Ground-state bootstrap of a star of quartic oscillators

On the whole of ℝ⁴, with ħ = 1, H = ½(p_x² + p_y² + p_z² + p_w²) + V and
  V = 0.5(x² + y² + z² + w²) + 0.5(x⁴ + y⁴ + z⁴ + w⁴) + 0.5(xw + xy + xz) + 0.25x.
Bound the ground energy E₀ on both sides.

Bounds, including derived ones, are rounded outwards (lower ones down, upper ones up). Widths, growth factors and percentages come from the printed numbers, and keep two significant digits.

Expanded, V = 0.5x⁴ + 0.5y⁴ + 0.5z⁴ + 0.5w⁴ + 0.5x² + 0.5xy + 0.5xz + 0.5xw + 0.5y² + 0.5z² + 0.5w² + 0.25x. The ground state is invariant under (z, w) → (w, z) and (y, z) → (z, y). The partial derivatives of V are
  V_x = 2x³ + x + 0.5y + 0.5z + 0.5w + 0.25
  V_y = 2y³ + 0.5x + y
  V_z = 2z³ + 0.5x + z
  V_w = 2w³ + 0.5x + w
Stationarity, ⟨[H, O]⟩ = 0, gives
  O = xp_x: ⟨p_x²⟩ = 2⟨x⁴⟩ + ⟨x²⟩ + 0.5⟨xy⟩ + 0.5⟨xz⟩ + 0.5⟨xw⟩ + 0.25⟨x⟩
  O = yp_y: ⟨p_y²⟩ = 2⟨y⁴⟩ + 0.5⟨xy⟩ + ⟨y²⟩
  O = p_x: 2⟨x³⟩ + ⟨x⟩ + 0.5⟨y⟩ + 0.5⟨z⟩ + 0.5⟨w⟩ + 0.25 = 0
  O = p_y: 2⟨y³⟩ + 0.5⟨x⟩ + ⟨y⟩ = 0
  O = xp_y − yp_x: −2⟨x³y⟩ + 2⟨xy³⟩ + 0.5⟨x²⟩ − 0.5⟨y²⟩ − 0.5⟨yz⟩ − 0.5⟨yw⟩ − 0.25⟨y⟩ = 0
  O = xp_z − zp_x: −2⟨x³z⟩ + 2⟨xz³⟩ + 0.5⟨x²⟩ − 0.5⟨yz⟩ − 0.5⟨z²⟩ − 0.5⟨zw⟩ − 0.25⟨z⟩ = 0
So E₀ = ⟨ε⟩, with ε = 1.5x⁴ + 1.5y⁴ + 1.5z⁴ + 1.5w⁴ + x² + xy + xz + xw + y² + z² + w² + 0.375x.

Every state has ⟨O†O⟩ ≥ 0, and the ground state also has ⟨O†[H, O]⟩ ≥ 0, as O cannot lower its energy. For O = ∂_x + W, with a polynomial W, these are ⟨P⟩ ≥ 0 and ⟨N⟩ ≥ 0, where
  P = xV_x + W² − W_x, N = ½V_xx − 2WV_x + 0.5|∇W|², and likewise in the other variables.

From below:
  O = ∂_x + 0.1 + 1.3x + 0.2y + 0.2z + 0.2w − 0.1x²: P₁ = 2.01x⁴ − 0.26x³ − 0.04x²y − 0.04x²z − 0.04x²w + 2.67x² + 1.02xy + 1.02xz + 1.02xw + 0.04y² + 0.08yz + 0.08yw + 0.04z² + 0.08zw + 0.04w² + 0.71x + 0.04y + 0.04z + 0.04w − 1.29
  O = ∂_y + 0.2x + 1.3y: P₂ = 2y⁴ + 0.04x² + 1.02xy + 2.69y² − 1.3
  O = ∂_z + 0.2x + 1.3z: P₃ = 2z⁴ + 0.04x² + 1.02xz + 2.69z² − 1.3
  O = ∂_w + 0.2x + 1.3w: P₄ = 2w⁴ + 0.04x² + 1.02xw + 2.69w² − 1.3
  ε − 0.5P₁ − 0.5P₂ − 0.5P₃ − 0.5P₄ = 0.495x⁴ + 0.5y⁴ + 0.5z⁴ + 0.5w⁴ + 0.13x³ + 0.02x²y + 0.02x²z + 0.02x²w − 0.395x² − 0.02xy − 0.02xz − 0.02xw − 0.365y² − 0.04yz − 0.04yw − 0.365z² − 0.04zw − 0.365w² + 0.02x − 0.02y − 0.02z − 0.02w + 2.595
This is 2.18 plus a sum of squares, whose exact Gram matrix has size 9.
Hence E₀ ≥ 2.18.

From above:
  O = ∂_x + 2.1x: N₅ = −8.4x⁴ − 1.2x² − 2.1xy − 2.1xz − 2.1xw − 1.05x + 2.705
  O = ∂_y + 2y: N₆ = −8y⁴ − 2xy − y² + 2.5
  O = ∂_z + 2z: N₇ = −8z⁴ − 2xz − z² + 2.5
  O = ∂_w + 2w: N₈ = −8w⁴ − 2xw − w² + 2.5
  −ε − 0.24N₅ − 0.27N₆ − 0.27N₇ − 0.27N₈ + 0.06V_x − 0.01V_y − 0.01V_z − 0.01V_w = 0.516x⁴ + 0.66y⁴ + 0.66z⁴ + 0.66w⁴ + 0.12x³ − 0.02y³ − 0.02z³ − 0.02w³ − 0.712x² + 0.044xy + 0.044xz + 0.044xw − 0.73y² − 0.73z² − 0.73w² − 0.078x + 0.02y + 0.02z + 0.02w − 2.6592
This is −3.63 plus a sum of squares, whose exact Gram matrix has size 9.
Hence E₀ ≤ 3.63.

Give weight 1 to x, y, z and w and weight 2 to each momentum. Both conditions, for all O up to a total weight, and stationarity, for products of two such O, form a semidefinite program in the moments. Its least and greatest ⟨H⟩ bound E₀, and its duals are checked exactly. The width between the bounds is relative to the zero-point energy, E₀ − min V ≈ 2.81.

constraints | free moments | lower | upper | width | seconds
⟨V⟩ with position moments only | 24 | −0.0652 | none | — | 0.03
weight 2, without ⟨O†[H, O]⟩ ≥ 0 | 21 | 2.31 | none | — | 0.06
weight 2 (19 operators) | 32 | 2.31 | 3.51 | 0.43 | 0.1
weight 3 (55 operators) | 107 | 2.7469 | 2.787 | 0.014 | 2
weight 4 (140 operators) | 246 | 2.749784 | 2.75021 | 1.5×10⁻⁴ | 58

Trial states give E₀ ≤ 2.772 (Hartree product) and E₀ ≤ 2.749796 (15 oscillator states a variable). The bootstrap's upper bound passes the first at weight 4.

With constraints left out at weight 3, each bound's distance from the opposite end of the best interval, [2.749784, 2.749796], grows by the factor in brackets:

restriction | lower | upper
momenta appear in no product | 2.7408 (×3.1) | 3.43 (×18)
no O above weight 2 mixes variables | 2.7461 (×1.3) | 2.791 (×1.1)
⟨O†O⟩ only without momenta | 1.31 (×500) | 3.46 (×19)
⟨O†O⟩ only to weight 2 | 2.31 (×150) | 3.51 (×20)
no O of weight 3 acts on x | 2.63 (×41) | 2.97 (×5.9)

The same constraints bound other means. The further columns are uncertified.

mean of | certified at weight 3 | a loose optimum at weight 2, without ⟨O†[H, O]⟩ ≥ 0 | Hartree product state
x | [−0.114, −0.095] | −0.078 | −0.10
y | [0.013, 0.027] | 0.012 | 0.020
x² | [0.316, 0.329] | 0.41 | 0.31
y² | [0.3022, 0.3115] | 0.39 | 0.31
xy | [−0.0357, −0.0282] | −0.061 | −0.0020
zw | [0.0018, 0.0081] | 0.013 | 0.00038
x⁴ | [0.286, 0.300] | 0.18 | 0.27
p_x² | [0.827, 0.845] | 0.66 | 0.83

The variance of x is at least 0.303, so the dipole sum rule makes its polarizability at least 4 × 0.303² ≥ 0.367. A Gaussian with variances 0.3, 0.3, 0.3 and 0.3, centred at (−0.1, 0.02, 0.02, 0.02), gives E₀ ≤ 2.7944, above the best upper bound by 1.6% of the zero-point energy. The harmonic approximation min V + ½Σω, with min V ≈ −0.065 and ω ≈ 0.80, 1.10, 1.10, 1.59, gives 2.23, which is provably too low.